Which solvable potential comes closest to a power plus a logarithm?

In the continuum in three dimensions, H = −∇² + V(r) (ħ = 1, mass ½), with V(r) = r² − 15 ln r. With n radial nodes, bound the levels (n = 0, ℓ = 0), (n = 0, ℓ = 1), (n = 1, ℓ = 0) and (n = 1, ℓ = 1) by pointwise comparison with solvable potentials. Errors, in brackets, are relative to the kinetic energy.

Bounds are rounded outwards (lower ones down, upper ones up). Errors and the gap come from the printed numbers.

Let U be V plus the centrifugal term. If U − W ≥ c everywhere, min–max puts each level above c plus W's level, and U − W ≤ c puts it below. Each c is proved in interval arithmetic, for rounded parameters. Only some of the forms tried are listed. On each side the last is the best, leaving aside any that barely improves on a simpler one. Errors are measured from the middle of the node count's interval.

For n = 0, ℓ = 0, U = r² − 15 ln r, and a validated node count gives −6.1815 < E < −6.1814, with a kinetic energy near 0.724.
- The Morse form, W = α²b²(e^(−2α(r − s)) − 2e^(−α(r − s))), has the level −α²(b − n − ½)² if b > n + ½, on the whole line, which only lowers it. With α = 0.12, s = 2.74 and b = 99.1: W = 141.419664[e^(−0.24(r − 2.74)) − 2e^(−0.12(r − 2.74))] and U − W ≥ 133.7988, tightest at r ≈ 2.2. Adding −(0.12·98.6)² ≈ −139.9962 gives E ≥ −6.198 (2.3%).
- The trigonometric Rosen–Morse form, W = s(s − 1)α²/sin²(αr) − bα cot(αr), has the level −b²/(2n + 2s)² + α²(n + s)² inside a wall at π/α. With α = 0.51, s = 5.52 and b = 4.61: W = 6.48959904/sin²(0.51r) − 2.3511 cot(0.51r) and U − W ≤ −13.8484, tightest at r ≈ 2.2 and 3.4. Adding 2.8152² − (4.61/11.04)² ≈ 7.7510 gives E ≤ −6.097 (12%).
The gap is 14%. This is how far the two best curves lie from U:
r | 1.6 | 2.2 | 2.8 | 3.4 | 4
probability inside r | 2% | 15% | 50% | 84% | 98%
Morse, below | 0.092 | 0.0002 | 0.009 | 0.004 | 0.042
trigonometric Rosen–Morse, above | 0.661 | 0.001 | 0.042 | 0.001 | 0.295

For n = 0, ℓ = 1, U = r² − 15 ln r + 2/r², and a validated node count gives −5.8923 < E < −5.8922, with a kinetic energy near 1.02.
- Morse, with α = 0.13, s = 2.79 and b = 85.9: W = 124.701889[e^(−0.26(r − 2.79)) − 2e^(−0.13(r − 2.79))] and U − W ≥ 117.3357, tightest at r ≈ 2.2. Adding −(0.13·85.4)² ≈ −123.2544 gives E ≥ −5.919 (2.6%).
- The pseudoharmonic form, W = s(s − 1)/r² + b²r², has the level b(4n + 2s + 1). With s = 8.25 and b = 1: W = 59.8125/r² + r² and U − W ≤ −22.817, tightest at r ≈ 2.8. Adding 1·17.5 ≈ 17.500 gives E ≤ −5.31 (57%).
- Trigonometric Rosen–Morse, with α = 0.49, s = 6.04 and b = 6.39: W = 7.30902816/sin²(0.49r) − 3.1311 cot(0.49r) and U − W ≤ −14.2959, tightest at r ≈ 2.3 and 3.5. Adding 2.9596² − (6.39/12.08)² ≈ 8.4794 gives E ≤ −5.816 (7.5%).

For n = 1, ℓ = 0, U = r² − 15 ln r, and a validated node count gives −3.3050 < E < −3.3049, with a kinetic energy near 2.19.
- Morse, with α = 0.12, s = 2.74 and b = 100: W = 144[e^(−0.24(r − 2.74)) − 2e^(−0.12(r − 2.74))] and U − W ≥ 136.3599, tightest at r ≈ 2.0 and 3.7. Adding −(0.12·98.5)² ≈ −139.7124 gives E ≥ −3.353 (2.2%).
- Trigonometric Rosen–Morse, with α = 0.49, s = 5.39 and b = 6.04: W = 5.68127021/sin²(0.49r) − 2.9596 cot(0.49r) and U − W ≤ −12.641, tightest at r ≈ 1.9 and 4.0. Adding 3.1311² − (6.04/12.78)² ≈ 9.580 gives E ≤ −3.06 (11%).

For n = 1, ℓ = 1, U = r² − 15 ln r + 2/r², and a validated node count gives −2.9581 < E < −2.9580, with a kinetic energy near 2.57.
- Morse, with α = 0.13, s = 2.79 and b = 87.5: W = 129.390625[e^(−0.26(r − 2.79)) − 2e^(−0.13(r − 2.79))] and U − W ≥ 121.9789, tightest at r ≈ 2.0 and 4.0. Adding −(0.13·86)² ≈ −124.9924 gives E ≥ −3.014 (2.2%).
- Pseudoharmonic, with s = 8.22 and b = 1: W = 59.3484/r² + r² and U − W ≤ −22.756, tightest at r ≈ 2.8. Adding 1·21.44 ≈ 21.440 gives E ≤ −1.31 (64%).
- Trigonometric Rosen–Morse, with α = 0.48, s = 5.71 and b = 6.73: W = 6.19640064/sin²(0.48r) − 3.2304 cot(0.48r) and U − W ≤ −12.863, tightest at r ≈ 2.0 and 4.0. Adding 3.2208² − (6.73/13.42)² ≈ 10.122 gives E ≤ −2.74 (8.5%).

By these comparisons, the step from (n = 0, ℓ = 1) up to (n = 1, ℓ = 0) is between 2.46 and 2.86, which proves their order.